Rydberg blockade on a king's graph with vacancies (13 atoms), at detuning Δ = 0.5

13 atoms sit on a square grid of spacing 1 (dots are empty):
  1  2  3  .  4
  5  6  7  8  9
 10  . 11 12 13
A radius of 1.6 blockades 28 pairs. No such pair may be doubly excited. In units of half the Rabi frequency, H = −Σ σˣᵢ − Δk on the allowed configurations, where k counts excited atoms and Δ = 0.5. Bound the lowest energy E₀.

Bounds, including those on Hψ/ψ, ⟨k⟩ and the cliques' levels, are rounded outwards (lower ones down, upper ones up). Widths come from the printed bounds.

Keeping the blockade only inside the cliques {1,2,5,6}, {3}, {4}, {7,11}, {8,9,12,13}, {10} enlarges the space, which can only lower the energy. Each clique is then a superatom whose drive grows as √size, with lowest level −(0.5 + √(0.25 + 4×4))/2 > −2.266, −(0.5 + √(0.25 + 4×2))/2 > −1.687 and −(0.5 + √(0.25 + 4×1))/2 > −1.281, so E₀ ≥ −2×2.266 − 1.687 − 3×1.281 = −10.062.

Off-diagonal elements are ≤ 0, so E₀ ≥ min Hψ/ψ for any ψ > 0 (Barta). The N(k) configurations with k excitations leave at most F(k) atoms free to be excited. Take ψ = 0.8ᵏ. Then Hψ/ψ (last column) is lowest for an excited set that leaves the most free:
k | N | such a set | its free atoms | F | −k/0.8 − 0.5k − 0.8F ≥
0 | 1 | {} | {1…13} | 13 | −10.4
1 | 13 | {4} | {1,2,3,5,6,7,10,11,12,13} | 10 | −9.75
2 | 50 | {1,10} | {3,4,7,8,9,11,12,13} | 8 | −9.9
3 | 67 | {1,3,10} | {4,9,11,12,13} | 5 | −9.25
4 | 41 | {1,3,4,10} | {11,12,13} | 3 | −9.4
5 | 11 | {1,3,4,10,11} | {13} | 1 | −9.55
6 | 1 | {1,3,4,10,11,13} | {} | 0 | −10.5
So this ψ gives E₀ ≥ −10.50. From above, ψ = 0.85ᵏ weights the rows by N×0.7225ᵏ ≈ 1, 9.39, 26.1, 25.3, 11.2, 2.17, 0.142. The unrounded weights give ⟨k⟩ ≥ 2.575, so E₀ ≤ −(0.5 + 2/0.85)⟨k⟩ ≤ −7.34.

Now let ψ be any function of k. Barta gives E₀ ≥ −9.52 if every ratio r(k) = ψ(k+1)/ψ(k) has F(k)r(k) ≤ 9.52 − 0.5k − k/r(k−1). Rounding each down:
  r(0) = 9.52/13 → 0.7323
  r(1) = (9.52 − 0.5 − 1/0.7323)/10 → 0.7654
  r(2) = (9.52 − 1 − 2/0.7654)/8 → 0.7383
  r(3) = (9.52 − 1.5 − 3/0.7383)/5 → 0.7913
  r(4) = (9.52 − 2 − 4/0.7913)/3 → 0.8216
  r(5) = (9.52 − 2.5 − 5/0.8216)/1 → 0.9343
and finally 9.52 − 3 − 6/0.9343 ≈ 0.098 ≥ 0. This is a tridiagonal eigenproblem with squared off-diagonals (k+1)F(k) = 13, 20, 24, 20, 15, 6. Rayleigh's upper bound replaces F(k) by its mean (k+1)N(k+1)/N(k), giving 13, 2²×50/13 ≈ 15.4, 3²×67/50 ≈ 12.1, 4²×41/67 ≈ 9.79, 5²×11/41 ≈ 6.71, 6²×1/11 ≈ 3.27.

Or each excited atom brings its own factor:
atoms | neighbours | factor | true occupation ≈
4, 10 | 4: {8,9} | 1.09 | 0.54
1, 13 | 1: {2,5,6} | 1.01 | 0.48
3, 11 | 3: {2,6,7,8} | 1.02 | 0.47
5, 9 | 5: {1,2,6,10} | 0.42 | 0.04
2, 12 | 2: {1,3,5,6,7} | 0.4 | 0.04
7 | 7: {2,3,6,8,11,12} | 0.4 | 0.04
6, 8 | 6: {1,2,3,5,7,10,11} | 0.26 | 0.003
Of the 184 configurations, none is worse than the first of these three:
  {2,4,10,12} excited, none free: −2 − 2/0.4 − 2/1.09 ≥ −8.835
  {1,4,7,10,13} excited, none free: −2.5 − 2/1.01 − 2/1.09 − 1/0.4 ≥ −8.816
  {1,3,4,10,12} excited, none free: −2.5 − 1/1.01 − 1/1.02 − 2/1.09 − 1/0.4 ≥ −8.806
So E₀ ≥ −8.835, against −10.50 with one factor.

Barta's and Rayleigh's bounds, each optimized separately, with parameters counted after symmetry and widths relative to the 5.108 that driving provably gains below −3:
  ψ(k), from the two tridiagonal eigenvalues (6 parameters): [−9.5184, −7.4607], 40%
  a factor per excited atom (7 parameters): [−8.7863, −8.0910], 14%
  × a function of k (12 parameters): [−8.4861, −8.0979], 7.6%
  × a factor per free atom (17 parameters): [−8.1743, −8.1075], 1.3%
  × pair factors at distance 2 in the blockade graph (29 parameters): [−8.1228, −8.1080], 0.29%
  eigenvector (all 184 configurations): [−8.1081, −8.1080]

Elsewhere ψ(k) gives [−2.82, −2.59] at Δ = −4, [−8.10, −6.32] at Δ = 0, [−15.29, −13.64] at Δ = 2 and [−120.31, −120.16] at Δ = 20. For large Δ the ends approach −6Δ − 6/Δ and −6Δ − 3.27/Δ.